A renormalized lower bound for a spin-½ chain with XIZ and ZX terms

Each site n ∈ ℤ has a spin ½, with Pauli matrices Xₙ, Yₙ, Zₙ, and

H = Σₙ [XₙZₙ₊₂ − 1.5 ZₙXₙ₊₁].

Bound the ground-state energy per site, e, by consistent marginals that a matrix-product tensor compresses.

Bounds are rounded outwards (lower ones down, upper ones up). Gaps come from the printed numbers.

Turning every second spin by π about y makes the summand XₙZₙ₊₂ + 1.5 ZₙXₙ₊₁, and all below is in that frame. Take the matrix-product state with A(↑) = [[9, −1], [1, 3]] and A(↓) = [[−4, −3], [3, −1]]. On the entries 11, 12, 22 of a symmetric M, its transfer map M → ΣAMAᵀ is [[97, 6, 10], [−3, 21, 0], [10, 0, 10]], with leading eigenvalue 97.90. Contracting with the left and right fixed points [[0.898, 0.035], [0.035, 0.102]] and [[0.898, −0.035], [−0.035, 0.102]] (shown rounded) gives ⟨XₙZₙ₊₂⟩ = −0.4777 and ⟨ZₙXₙ₊₁⟩ = −0.5671, so e ≤ −1.328. Bond dimension χ = 48 gives e ≤ −1.357. The best product state found has −1.250, which puts the correlation energy at about 0.107. Gaps to −1.357, in brackets below, are fractions of that.

Minimizing the energy over density matrices of a window whose left and right marginals agree gives e ≥ −1.458 on 3 sites (94%), −1.458 on 4 (94%), −1.444 on 5 (81%), −1.444 on 6 (81%) and −1.386 on 7 (27%), the last in 2 s.

Beyond six sites, keep only ω = (1⊗W⊗1)ρ(1⊗W⊗1)ᵀ, of side 4χ², where W sends the inner spins to the product of their matrices: ↑↑ → [[80, −12], [12, 8]], ↑↓ → [[−39, −26], [5, −6]], ↓↑ → [[−39, −5], [26, −6]], ↓↓ → [[7, 15], [−15, −8]], and so on. If R and L multiply in one more spin's matrix on the right and on the left, the next length's ω′ ⪰ 0 has tr_right ω′ = (1⊗R)ω(1⊗R)ᵀ and tr_left ω′ = (L⊗1)ω(L⊗1)ᵀ. The true state meets all these conditions whatever the tensor, so each entry below is a lower bound on e. A column ends when it stalls, closes the gap or grows costly.

sites | side of ρ | the tensor above | a χ = 3 tensor with energy −1.350 | a χ = 4 tensor with energy −1.354
8 | 256 | −1.437 (75%), 0.2 s | −1.396 (36%), 0.5 s | −1.390 (31%), 5 s
12 | 4096 | −1.437 (75%), 0.3 s | −1.394 (35%), 1 s | −1.386 (27%), 16 s
16 | 65536 | not run | −1.393 (34%), 2 s | −1.385 (26%), 31 s
24 | 2²⁴ | not run | −1.393 (34%), 4 s | −1.384 (25%), 55 s

With χ = 2, 3 or 4, compression by these tensors does little better than seven full sites. A random χ = 2 tensor gives −1.441 (79%) on 12 sites. Altogether −1.384 ≤ e ≤ −1.357. The lower bound comes from the table's entry for 24 sites and χ = 4, and the upper from the state with χ = 48, by separate certificates that are not printed.

uncertified mean, in the turned frame | optimum on 24 sites, χ = 4 | a trial state of large χ
XₙZₙ₊₂ | −0.5467 | −0.5241
ZₙXₙ₊₁ | −0.5580 | −0.5559